Zero-range trimers of two identical ⁸⁸Sr bosons and one ¹⁶⁸Er atom

Two identical ⁸⁸Sr bosons and one ¹⁶⁸Er atom are at rest in the continuum, with orbital angular momentum L = 0. Units are such that ħ²/2m = 1 and 11/21. The ⁸⁸Sr–¹⁶⁸Er and ⁸⁸Sr–⁸⁸Sr pairs have zero-range s-wave forces, which act only while the third particle's wave number q is below Λ = 1. The scattering length is a₁ = −50, −200, −1000, ∞, 1000, 300 or 20 for the first, with a₂ = ∞. Enclose the trimers' energies E = −B.

Bounds and ranges are rounded outwards (lower ends down, upper ends up), with λ and each entry of Schur's maximum rounded up. Percentage excesses and successive ratios come from the printed bounds.

Counting levels. Below the dimer threshold, the number of levels under −B equals the number of eigenvalues above 1 of the Skorniakov–Ter-Martirosian kernel K(q, q′) on 0 < q < Λ (Birman–Schwinger). With k = ħ²/2m, a pair ij and its spectator l have kinetic energy κp² + νq², where κ = kᵢ + kⱼ and ν = kₗ + kᵢkⱼ/κ, and d(q) is the pair's inverse scattering amplitude. Passing a particle k from a pair κ to a pair κ′ contributes w/(π sin φ) times the Legendre function Q₀(z) = artanh(1/z), where sin φ = k/√(κκ′) and w counts the exchanges:
⁸⁸Sr–¹⁶⁸Er has κ = 32/21 and ν = 43/32, so d₁(q) = √(0.8818q² + (21/32)B) − 1/a₁;
⁸⁸Sr–⁸⁸Sr has κ = 2 and ν = 43/42, so d₂(q) = √((43/84)q² + (1/2)B) − 1/a₂;
w = 1 and sin φ ≈ 0.3437 give K₁₁ ≈ 0.9260 Q₀[((32/21)q² + (32/21)q′² + B)/((22/21)qq′)]/√(d₁(q) d₁(q′));
w = √2 and sin φ ≈ 0.5728 give K₁₂ ≈ 0.7859 Q₀[(2q² + (32/21)q′² + B)/(2qq′)]/√(d₁(q) d₂(q′)).
K is symmetric, and its other blocks vanish. These decimals are rounded, and everything is calculated from the unrounded κ, ν and sin φ.

Scale invariance. At B = 1/a = 0 and without the cut-off, each block multiplies q^(is − 1/2) by 2w sinh(φs)/[s sin 2φ cosh(πs/2)], with q measured in units of √κ. At s = 0 these form the matrix [1.0871, 1.8371; 1.8371, 0], whose top eigenvalue is at most λ = 2.46. It falls to 1 at s₀ ∈ [1.02219, 1.02220], so when every a is infinite there is an Efimov tower, with energy ratios tending to exp(2π/s₀) ≈ 467.2. Since Q₀ is positive and falls as B grows, Schur's test rules out levels below −B if d(q) ≥ λq√(ν/κ) for all q < Λ. Take a₁ = 20, where the threshold is at B ≈ 0.003810. The worst q is Λ, so B ≤ max of κ(λΛ√(ν/κ) + 1/a)² − νΛ², that is of 7.15 and 5.18.

Sharper tests. A trace of K² or K⁴ below 1 also excludes levels. For two-sided bounds, K is interpolated at n Gauss points on each of about 5 panels (more at shallower depths). Analyticity bounds the error in the Hilbert–Schmidt norm by a δ ∝ 3⁻ⁿ, and no eigenvalue moves by more. For the lowest level:
test | B ≥ | B ≤ | its excess over the best lower bound | time
Schur's test | – | 7.15 | 9317% | <0.01 s
tr K² < 1 | – | 0.118 | 55% | 0.06 s
tr K⁴ < 1 | – | 0.0814 | 7.2% | 0.06 s
n = 7, δ ≈ 0.074 | 0.040 | 0.11 | 45% | 0.1 s
n = 10, δ ≈ 0.0027 | 0.0750 | 0.0769 | 1.3% | 0.09 s
n = 14, δ ≈ 3.4×10⁻⁵ | 0.075918 | 0.075942 | 0.016% | 0.1 s
n = 19, δ ≈ 1.4×10⁻⁷ | 0.07592963 | 0.07592987 | 0.00032% | 0.1 s
At that level K's largest eigenvalues in size are about 1.000, −0.539, 0.179, −0.100 and 0.032; all but the 1 are slack in the traces. The leading eigenvector is 65% ⁸⁸Sr–¹⁶⁸Er and 35% ⁸⁸Sr–⁸⁸Sr. As the depth below threshold shrinks, the three highest eigenvalues rise (uncertified; the trace runs over all, unrounded):
depth | first | second | third | tr K²
7 | 0.0377 | 0.00012 | 5.5×10⁻⁷ | 0.001857
0.7 | 0.3607 | 0.0186 | 0.00111 | 0.1694
0.07 | 1.008 | 0.1821 | 0.0329 | 1.357
0.007 | 1.589 | 0.4997 | 0.1421 | 3.547
0.0007 | 2.035 | 0.7896 | 0.2603 | 5.918
7×10⁻⁶ | 2.429 | 0.9905 | 0.3373 | 8.218
7×10⁻⁸ | 2.488 | 1.014 | 0.3459 | 8.566

The spectrum, with n = 19 (14 for the last column) and up to five levels. Depths are measured from the threshold.
a₁ | threshold B | depths of the levels | any other is shallower than
−50 | 0 | [0.04871, 0.04872] | 1×10⁻⁹
−200 | 0 | [0.05397, 0.05398]; [4.563×10⁻⁵, 4.564×10⁻⁵] | 1×10⁻⁹
−1000 | 0 | [0.05542, 0.05543]; [9.970×10⁻⁵, 9.971×10⁻⁵] | 1×10⁻⁹
∞ | 0 | [0.055795, 0.055796]; [0.00011670, 0.00011672]; [2.4978×10⁻⁷, 2.4980×10⁻⁷] | 1×10⁻⁹
1000 | 1.524×10⁻⁶ | [0.05616, 0.05617]; [0.0001336, 0.0001337]; [4.487×10⁻⁷, 4.488×10⁻⁷] | 1×10⁻⁹
300 | 1.693×10⁻⁵ | [0.05701, 0.05702]; [0.0001673, 0.0001674] | 2×10⁻⁹
20 | 0.003810 | [0.07212, 0.07213]; [2.841×10⁻⁶, 2.842×10⁻⁶] | 4×10⁻⁷
At a = ∞ successive ratios lie in [478.0, 478.2] and [467.1, 467.3], against the limit of about 467.2.